Ising model on the body-centred tetragonal lattice, with J₁, J₂, J₄ and h

The infinite body-centred tetragonal lattice consists of the integer points (x, y, z) with all three coordinates even or all odd, with metric R² = x² + y² + 3z². Each site has a spin σ = ±1, and H = Σ J σᵢσⱼ − Σ h σᵢ, counting each pair once, with couplings labelled by symmetry class.

class | R² | example | pairs per site
1 | 4 | (0,0,0) to (2,0,0) | 2
2 | 5 | (0,0,0) to (1,1,1) | 4
4 | 12 | (0,0,0) to (0,0,2) | 1

Bound the ground-state energy per site, E₀, for (J₁, J₂, J₄, h) = (5, 1, 1, 26), (3, 1, −3, 18), (−8, 1, 2, 7), (3, −1, 1, 11), (3, 1, 1, 1) and (−3, 1, 1, 1).

With spatial averages M = ⟨σ⟩ and C = ⟨σᵢσⱼ⟩, the energy per site is E = 2J₁C₁ + 4J₂C₂ + J₄C₄ − hM. An inequality that holds in every state of a small cluster can be averaged over all the cluster's symmetry images. That makes it a linear constraint on these moments in any configuration, periodic or not. Below, a, b, c, … are the values on a cluster's sites, in order, and brackets give the classes of their pairs. Each step adds a constraint that the last optimum violates, and minimizes E again. The steps were picked from a wider search, with the final certificate known.

For (5, 1, 1, 26), E = −26M + 10C₁ + 4C₂ + C₄. Term by term, E ≥ −41 at the moments (M, C₁, C₂, C₄) = (1, −1, −1, −1).
On the pair a (0,0,0), b (2,0,0) [in class 1], L₁ = ⟨(1−a)(1−b)⟩ = 1 − 2M + C₁ ≥ 0. It was −2 at the last optimum; now linear programming gives E ≥ −21 at (1, 1, −1, −1).
On (0,0,0), (1,1,1) [in class 2], L₂ = ⟨(1−a)(1−b)⟩ = 1 − 2M + C₂ ≥ 0. It was −2; now E ≥ −15 at (0, −1, −1, −1).
On the triangle a (0,0,0), b (1,1,1), c (0,0,2) [ab, bc in class 2; ac in 4], ⟨(a+b+c)²⟩ = 3 + 4C₂ + 2C₄ ≥ 1, as the sum is odd, so L₃ = 1 + 2C₂ + C₄ ≥ 0. It was −2; now E ≥ −14 at (1/2, 0, 0, −1).
On (0,0,0), (0,0,2) [in class 4], L₄ = ⟨(1−a)(1−b)⟩ = 1 − 2M + C₄ ≥ 0. It was −1; now E ≥ −41/3 at (1/3, −1/3, −1/3, −1/3).
On the tetrahedron a (0,0,0), b (2,0,0), c (1,−1,1), d (1,1,1) [ab, cd in 1; ac, ad, bc, bd in 2], ⟨(a+b+c+d−1)²⟩ = 5 − 8M + 4C₁ + 8C₂ ≥ 1, so L₅ = 1 − 2M + C₁ + 2C₂ ≥ 0. It was −2/3; now E ≥ −13 at (1/2, 0, 0, 0).
The certificate is E + 13 = 9L₁ + 2L₂ + L₄ + L₅, in which no term is negative. From above, a search of periodic cells suggests σ = −1 only where x + y + z ≡ 0 mod 4 (4-site cell). Per cell 4 of 8, 8 of 16 and 2 of 4 pairs are antiparallel, which matches the optimum, so E₀ = −13.
Relative to the ordering energy (a uniformly random configuration’s energy minus this one’s), 13, the gap went 215%, 62%, 15%, 7.7%, 5.1%, 0, and dropping one constraint reopens it to 138% (L₁), 15% (L₂), 7.7% (L₄) or 5.1% (L₅). For general couplings the multipliers are (4J₁ − 8J₂ − 2J₄ + h)/4 on L₁, (h − 4J₁ − 2J₄)/2 on L₂, J₄ on L₄ and (4J₁ + 8J₂ + 2J₄ − h)/4 on L₅. Varying h alone, the proof holds for 22 ≤ h ≤ 30. Below 22 the structure is beaten by σ = −1 only where x + y + z ≡ 0, 1 mod 4 (4-site cell), with moments (0, −1, 0, −1). Above 30 it is beaten by σ = +1 everywhere, with moments (1, 1, 1, 1).

For (3, 1, −3, 18), E = −18M + 6C₁ + 4C₂ − 3C₄. With L₁ to L₅, E ≥ −12 at (1/2, 0, 0, 1).
The certificate is E + 12 = (11/2)L₁ + 3L₂ + (1/2)L₅ + 3(1 − C₄). Take σ = −1 only at (0,0,0), with periods (2,2,0), (2,−2,0), (0,0,2) (4-site cell). Per cell 4 of 8, 8 of 16 and 0 of 4 pairs are antiparallel, which matches the optimum, so E₀ = −12.
Relative to the ordering energy, 12, dropping one constraint reopens the gap to 92% (L₁), 25% (L₂) or 8.3% (L₅). The simpler choice of σ = +1 everywhere has moments (1, 1, 1, 1), so the certificate's nonzero term is L₅ = 2, and it lies (1/2)·2 = 1 above the lower bound.

For (−8, 1, 2, 7), E = −7M − 16C₁ + 4C₂ + 2C₄. With L₁ to L₅, E ≥ −61/3 at (1/3, 1, −1/3, −1/3).
The certificate is E + 61/3 = (7/3)L₂ + (5/6)L₃ + (7/6)L₄ + 16(1 − C₁). Take σ = −1 only where z ≡ 0 mod 3 (3-site cell). Per cell 0 of 6, 8 of 12 and 2 of 3 pairs are antiparallel, which matches the optimum, so E₀ = −61/3.
Relative to the ordering energy, 61/3, dropping one constraint reopens the gap to 5.7% (L₂), 8.2% (L₃) or 5.7% (L₄). For general couplings the multipliers are (4J₂ − 2J₄ + h)/3 on L₂, (8J₂ + 2J₄ − h)/6 on L₃, (4J₄ + h − 8J₂)/6 on L₄ and −2J₁ on (1 − C₁). Varying h alone, the proof holds for 0 ≤ h ≤ 12. Above 12 the structure is beaten by σ = +1 everywhere, with moments (1, 1, 1, 1).

For (3, −1, 1, 11), E = −11M + 6C₁ − 4C₂ + C₄. With L₁ to L₅, E ≥ −11 at (0, −1, 1, −1).
On (0,0,0), (2,0,0), (1,1,1) [ab in 1; ac, bc in 2], (a+b−c)² ≥ 1 gives L₆ = 1 + C₁ − 2C₂ ≥ 0. It was −2; now E ≥ −8 at (1, 1, 1, 1).
The certificate is E + 8 = (9/2)L₁ + L₄ + (3/2)L₆ + (1 − C₂). Take σ = +1 everywhere. Per cell 0 of 2, 0 of 4 and 0 of 1 pairs are antiparallel, which matches the optimum, so E₀ = −8.
Relative to the ordering energy, 8, the gap went 38%, 0, and dropping one constraint reopens it to 29% (L₁), 25% (L₄) or 38% (L₆). As M = 1 − (1/2)L₁ + (1/2)L₆ − (1 − C₂), and M ≤ 1 always, any configuration within ε of E₀ has 1 − ε ≤ M ≤ 1.

For (3, 1, 1, 1), E = −M + 6C₁ + 4C₂ + C₄. With L₁ to L₆, E ≥ −8 at (−1, −1, −1, 1).
On the sites of L₆, (a+b+c)² ≥ 1 gives L₇ = 1 + C₁ + 2C₂ ≥ 0. It was −2; now E ≥ −7 at (0, −1, 0, −1).
The certificate is E + 7 = L₃ + (1/2)L₅ + (1/2)L₇ + 5(1 + C₁). Take σ = −1 only where x + y + z ≡ 0, 1 mod 4 (4-site cell). Per cell 8 of 8, 8 of 16 and 4 of 4 pairs are antiparallel, which matches the optimum, so E₀ = −7.
Relative to the ordering energy, 7, the gap went 14%, 0, and dropping one constraint reopens it to 14% (L₇). Dropping just L₃ or L₅ costs nothing. The simpler choice of σ = −1 only where x − y ≡ 0 mod 4 (2-site cell) has moments (0, −1, 0, 1), so the certificate's nonzero term is L₃ = 2, and it lies 2 above the lower bound.

For (−3, 1, 1, 1), E = −M − 6C₁ + 4C₂ + C₄. With L₁ to L₇, E ≥ −9 at (0, 1, −1, 1).
The certificate is E + 9 = (1/2)L₂ + L₃ + 6(1 − C₁) + (3/2)(1 + C₂). Take σ = −1 only where x ≡ 0 mod 2 (2-site cell). Per cell 0 of 4, 8 of 8 and 0 of 2 pairs are antiparallel, which matches the optimum, so E₀ = −9.
Relative to the ordering energy, 9, dropping one constraint reopens the gap to 22% (L₃). Dropping just L₂ costs nothing. For general couplings the multipliers are h/2 on L₂, J₄ on L₃, −2J₁ on (1 − C₁) and (8J₂ − 4J₄ − h)/2 on (1 + C₂). Varying h alone, the proof holds for 0 ≤ h ≤ 4. Above 4 the structure is beaten by σ = −1 only where z ≡ 0 mod 3 (3-site cell), with moments (1/3, 1, −1/3, −1/3).

The searches whose results were kept took 0.8 s.